Ising model on the stacked triangular lattice, with J₁, J₂, J₃′, Y and h

The infinite stacked triangular lattice consists of the integer points (x, y, z), with metric R² = x² + xy + y² + 2z². Each site has a spin σ = ±1, and H = Σ J σᵢσⱼ + Σ Y σᵢσⱼσₖσₗ − Σ h σᵢ, counting each pair once, with couplings labelled by symmetry class. Y acts on every image of the rhombus (0,0,0), (1,0,0), (0,1,0), (1,1,0) (3 per site).

class | R² | example | pairs per site
1 | 1 | (0,0,0) to (1,0,0) | 3
2 | 2 | (0,0,0) to (0,0,1) | 1
3′ | 3 | (0,0,0) to (1,1,0), Δz = 0 | 3

Bound the ground-state energy per site, E₀, for (J₁, J₂, J₃′, Y, h) = (−12, −7, 10, 5, 18), (10, 9, 10, 5, 7) and (10, 2, −2, 1, 1).

With spatial averages M = ⟨σ⟩, C = ⟨σᵢσⱼ⟩ and U = ⟨σᵢσⱼσₖσₗ⟩, the energy per site is E = 3J₁C₁ + J₂C₂ + 3J₃′C₃′ + 3YU − hM. An inequality that holds in every state of a small cluster can be averaged over all the cluster's symmetry images. That makes it a linear constraint on these moments in any configuration, periodic or not. Below, a, b, c, … are the values on a cluster's sites, in order, and brackets give the classes of their pairs. Each step adds a constraint that the last optimum violates, and minimizes E again. The steps were picked from a wider search, with the final certificate known.

For (−12, −7, 10, 5, 18), E = −18M − 36C₁ − 7C₂ + 30C₃′ + 15U. Term by term, E ≥ −106 at the moments (M, C₁, C₂, C₃′, U) = (1, 1, 1, −1, −1).
On the pair a (0,0,0), b (1,1,0) [in class 3′], L₁ = ⟨(1−a)(1−b)⟩ = 1 − 2M + C₃′ ≥ 0. It was −2 at the last optimum; now linear programming gives E ≥ −88 at (0, 1, 1, −1, −1).
On the triangle a (0,0,0), b (1,0,0), c (1,1,0) [ab, bc in class 1; ac in 3′], ⟨(a−b+c)²⟩ = 3 − 4C₁ + 2C₃′ ≥ 1, as the sum is odd, so L₂ = 1 − 2C₁ + C₃′ ≥ 0. It was −2; now E ≥ −52 at (0, 0, 1, −1, −1).
On (2,0,0), (0,1,0), (1,2,0) [all pairs in class 3′], (a+b+c)² ≥ 1 gives L₃ = 1 + 3C₃′ ≥ 0. It was −2; now E ≥ −50 at (1/3, 1/3, 1, −1/3, −1).
On the centred triangle a (1,−1,0), b (−1,0,0), c (0,0,0), d (0,1,0) [ac, bc, cd in 1; ab, ad, bd in 3′], ⟨(a+b−c+d−1)²⟩ = 5 − 4M − 6C₁ + 6C₃′ ≥ 1, so L₄ = 2 − 2M − 3C₁ + 3C₃′ ≥ 0. It was −2/3; now E ≥ −46 at (1, 1, 1, 1, −1).
On the rhombus a (0,0,0), b (1,0,0), c (0,1,0), d (1,1,0) [ab, ac, bc, bd, cd in 1; ad in 3′; abcd in U], ⟨(1−a)(1+b)(1+c)(1−d) + (1+a)(1−b)(1−c)(1+d)⟩ = 2 − 6C₁ + 2C₃′ + 2U, so L₅ = 1 − 3C₁ + C₃′ + U ≥ 0. It was −2; now E ≥ −34 at (1/3, −1/9, 1, −1/3, −1).
On the sites of L₄, ⟨(a+b+c+d−1)²⟩ = 5 − 8M + 6C₁ + 6C₃′ ≥ 1, so L₆ = 2 − 4M + 3C₁ + 3C₃′ ≥ 0. It was −2/3; now E ≥ −32 at (1/3, 1/9, 1, −1/3, −1/3).
The certificate is E + 32 = 3L₁ + L₃ + 15L₅ + 3L₆ + 7(1 − C₂), in which no term is negative. From above, a search of periodic cells suggests σ = −1 only at (0,0,0), (2,0,0), (0,2,0), with periods (0,0,1), (3,0,0), (0,3,0) (9-site cell). Per cell 12 of 27, 0 of 9 and 18 of 27 pairs are antiparallel, which matches the optimum, so E₀ = −32.
Relative to the ordering energy (a uniformly random configuration’s energy minus this one’s), 32, the gap went 231%, 175%, 63%, 56%, 44%, 6.3%, 0, and dropping one constraint reopens it to 44% (L₅) or 6.3% (L₆). Dropping just L₁ or L₃ costs nothing. For general couplings the multipliers are (h − 4J₁ − 12Y)/2 on L₁, (6J₃′ − 2J₁ − 12Y − h)/6 on L₃, 3Y on L₅, J₁ + 3Y on L₆ and −J₂ on (1 − C₂). Varying J₂ alone, the proof holds for J₂ ≤ 0.

For (10, 9, 10, 5, 7), E = −7M + 30C₁ + 9C₂ + 30C₃′ + 15U. With L₁ to L₆, E ≥ −121/2 at (−1/2, −1, −1, −1/3, −1).
On (0,0,0), (1,0,0), (0,1,0) [all pairs in class 1], (a+b+c)² ≥ 1 gives L₇ = 1 + 3C₁ ≥ 0. It was −2; now E ≥ −44 at (0, −1/3, −1, −1/3, −1).
On the sites of L₅, ⟨(1−a)(1−b)(1−c)(1−d) + (1+a)(1+b)(1+c)(1+d)⟩ = 2 + 10C₁ + 2C₃′ + 2U, so L₈ = 1 + 5C₁ + C₃′ + U ≥ 0. It was −2; now E ≥ −123/4 at (1/4, 0, −1, −1/3, −2/3).
On (0,0,0), (0,0,1) [in class 2], L₉ = ⟨(1−a)(1−b)⟩ = 1 − 2M + C₂ ≥ 0. It was −1/2; now E ≥ −29 at (0, 0, −1, −1/3, −2/3).
The certificate is E + 29 = 5L₃ + (45/8)L₅ + (75/8)L₈ + (7/2)L₉ + (11/2)(1 + C₂). Take σ = −1 only at (0,0,0), (1,0,0), (0,1,1), (0,2,1), with periods (2,−2,0), (1,1,1), (1,1,−1) (8-site cell). Per cell 12 of 24, 8 of 8 and 16 of 24 pairs are antiparallel, which matches the optimum, so E₀ = −29.
Relative to the ordering energy, 29, the gap went 109%, 52%, 6.0%, 0, and dropping one constraint reopens it to 22% (L₃), 10% (L₅), 52% (L₈) or 6.0% (L₉). The simpler choice of σ = −1 only at (0,0,0), with periods (1,0,1), (1,0,−1), (0,2,0) (4-site cell) has moments (1/2, 0, 0, 0, −1), so the certificate's nonzero terms are L₃ = 1 and 1 + C₂ = 1, and it lies 5·1 + (11/2)·1 = 21/2 above the lower bound.

For (10, 2, −2, 1, 1), E = −M + 30C₁ + 2C₂ − 6C₃′ + 3U. With L₁ to L₉, E ≥ −19 at (0, −1/3, −1, 1, −1/3).
The certificate is E + 19 = 5L₇ + 3L₈ + (1/2)L₉ + (3/2)(1 + C₂) + 9(1 − C₃′). Take σ = −1 only where 2x − 2y + 3z ≡ 0, 1, 2 mod 6 (6-site cell). Per cell 12 of 18, 6 of 6 and 0 of 18 pairs are antiparallel, which matches the optimum, so E₀ = −19.
Relative to the ordering energy, 19, dropping one constraint reopens the gap to 21% (L₇), 11% (L₈) or 5.3% (L₉). As U = −1/3 − (5/3)L₇ + L₈ + (1 − C₃′), any configuration within ε of E₀ has −1/3 − (1/3)ε ≤ U ≤ −1/3 + (1/3)ε.

The searches whose results were kept took 0.06 s, with candidate clusters and inequalities already listed.